A sum of squares for two coupled anharmonic coordinates

(a) A particle in two dimensions has H = −∇² + V with V = 2x⁴ + 9x²y² + 2y⁴ − 4xy² (ħ²/2m = 1). E₀ is its lowest energy. Enclose E₀ between a sum of squares and a Gaussian.
(b) As in (a), with V = 2x⁴ + 9x²y² + 4y⁴ − 4xy².
(c) As in (a), with V = 2x⁴ + 9x²y² + 9y⁴ − 4xy².

Bounds are rounded outwards (lower ones down, upper ones up). Gaps and percentages come from the rounded numbers as printed.

(a) For any real vector field W, H = ΣAᵢ†Aᵢ + U with Aᵢ = ∂ᵢ + Wᵢ and U = V + div W − |W|². So E₀ ≥ min U.

W = (3x/2, 3y/2) has div W = 3 and |W|² = 9x²/4 + 9y²/4, so
  U = 2x⁴ + 9x²y² + 2y⁴ − 4xy² − 9x²/4 − 9y²/4 + 3
    = 2(x² + 3y²/4 − 9/16)² + (7/8)(y² − 59/84)² + 6(xy − y/3)² + 1951/1008
and E₀ ≥ 1951/1008 > 1.935.

W = (8x/5 − 2y²/5, 7y/5) has div W = 3 and |W|² = 4y⁴/25 − 32xy²/25 + 64x²/25 + 49y²/25, so
  U = 2x⁴ + 9x²y² + 46y⁴/25 − 68xy²/25 − 64x²/25 − 49y²/25 + 3
    = 2(x² + 9y²/10 − 133/200)² + (11/50)(y² + 2x/11 + 17/220)² + (27/5)(xy − 7y/27)² + (51/550)(x − 1/30)² + y²/27 + 3964/1875
and E₀ ≥ 3964/1875 > 2.114.

Upper bound. Let ψ² be Gaussian with variances (α, β) and mean (x₀, 0), so that its kinetic energy is 1/(4α) + 1/(4β). Here ⟨V⟩ = 2x₀⁴ + 12x₀²α + 6α² + 9x₀²β + 9αβ + 6β² − 4x₀β. With α = 1/4, β = 1/4 and x₀ = 1/8, E₀ ≤ (1 + 1) + (865/2048 + 153/256 + 3/8 − 1/8) = 6697/2048 < 3.271.

So 2.114 ≤ E₀ ≤ 3.271, a gap of 36% of the zero-point energy (3.19). Numerically (uncertified) E₀ ≈ 3.1703. On the same scale the lower bounds 1.935 and 2.114 miss it by 39% and 33%, and the upper by 3.2%.

(b) W = (3x/2, 3y/2) has div W = 3 and |W|² = 9x²/4 + 9y²/4, so
  U = 2x⁴ + 9x²y² + 4y⁴ − 4xy² − 9x²/4 − 9y²/4 + 3
    = 2(x² + 5y²/4 − 9/16)² + (7/8)(y² − 1/4)² + 4(xy − y/2)² + 37/16
and E₀ ≥ 37/16 > 2.31.

W = (7x/4 − 3y²/4, 2y) has div W = 15/4 and |W|² = 9y⁴/16 − 21xy²/8 + 49x²/16 + 4y², so
  U = 2x⁴ + 9x²y² + 55y⁴/16 − 11xy²/8 − 49x²/16 − 4y² + 15/4
    = 2(x² + 41y²/32 − 31/40)² + (79/512)(y² − 32x/79 − 196/395)² + (31/8)(xy − 5y/31)² + (77/6320)(x − 28/11)² + 3y²/124 + 107/44
and E₀ ≥ 107/44 > 2.43.

Upper bound. Here ⟨V⟩ = 2x₀⁴ + 12x₀²α + 6α² + 9x₀²β + 9αβ + 12β² − 4x₀β. With α = 1/5, β = 1/5 and x₀ = 1/10, E₀ ≤ (5/4 + 5/4) + (1321/5000 + 189/500 + 12/25 − 2/25) = 17711/5000 < 3.55.

So 2.43 ≤ E₀ ≤ 3.55, a gap of 32% of the zero-point energy (3.46). Numerically (uncertified) E₀ ≈ 3.447. On the same scale the lower bounds 2.31 and 2.43 miss it by 33% and 29%, and the upper by 3.0%.

(c) W = (3x/2, 3y/2) has div W = 3 and |W|² = 9x²/4 + 9y²/4, so
  U = 2x⁴ + 9x²y² + 9y⁴ − 4xy² − 9x²/4 − 9y²/4 + 3
    = 2(x² + 7y²/4 − 9/16)² + (23/8)(y² − 5/92)² + 2(xy − y)² + 217/92
and E₀ ≥ 217/92 > 2.35.

W = (3x/2, 2y) has div W = 7/2 and |W|² = 9x²/4 + 4y², so
  U = 2x⁴ + 9x²y² + 9y⁴ − 4xy² − 9x²/4 − 4y² + 7/2
    = 2(x² + 13y²/8 − 5/8)² + (119/32)(y² − 16x/119 − 15/119)² + (5/2)(xy − 3y/5)² + (87/476)(x − 10/29)² + y²/10 + 153/58
and E₀ ≥ 153/58 > 2.63.

W = (3x/2 − 1/6, 7y/3) has div W = 23/6 and |W|² = 9x²/4 + 49y²/9 − x/2 + 1/36, so
  U = 2x⁴ + 9x²y² + 9y⁴ − 4xy² − 9x²/4 − 49y²/9 + x/2 + 137/36
    = 2(x² + 3y²/2 − 5/8)² + (9/2)(y² − 2x/9 − 79/324)² + 3(xy − y/3)² + (1/36)(x + 2/9)² + y²/6 + 3571/1296
and E₀ ≥ 3571/1296 > 2.75.

W = (5x/3 − y², 7y/3) has div W = 4 and |W|² = y⁴ − 10xy²/3 + 25x²/9 + 49y²/9, so
  U = 2x⁴ + 9x²y² + 8y⁴ − 2xy²/3 − 25x²/9 − 49y²/9 + 4
    = 2(x² + 2y² − 25/36)² + (xy − y/3)² + 1967/648
and E₀ ≥ 1967/648 > 3.03.

Upper bound. Here ⟨V⟩ = 2x₀⁴ + 12x₀²α + 6α² + 9x₀²β + 9αβ + 27β² − 4x₀β. With α = 1/4, β = 1/6 and x₀ = 1/12, E₀ ≤ (1 + 3/2) + (4105/10368 + 37/96 + 3/4 − 1/18) = 41221/10368 < 3.98.

So 3.03 ≤ E₀ ≤ 3.98, a gap of 24% of the zero-point energy (3.90). Numerically (uncertified) E₀ ≈ 3.894. On the same scale the lower bounds 2.35, 2.63, 2.75 and 3.03 miss it by 40%, 32%, 29% and 22%, and the upper by 2.2%.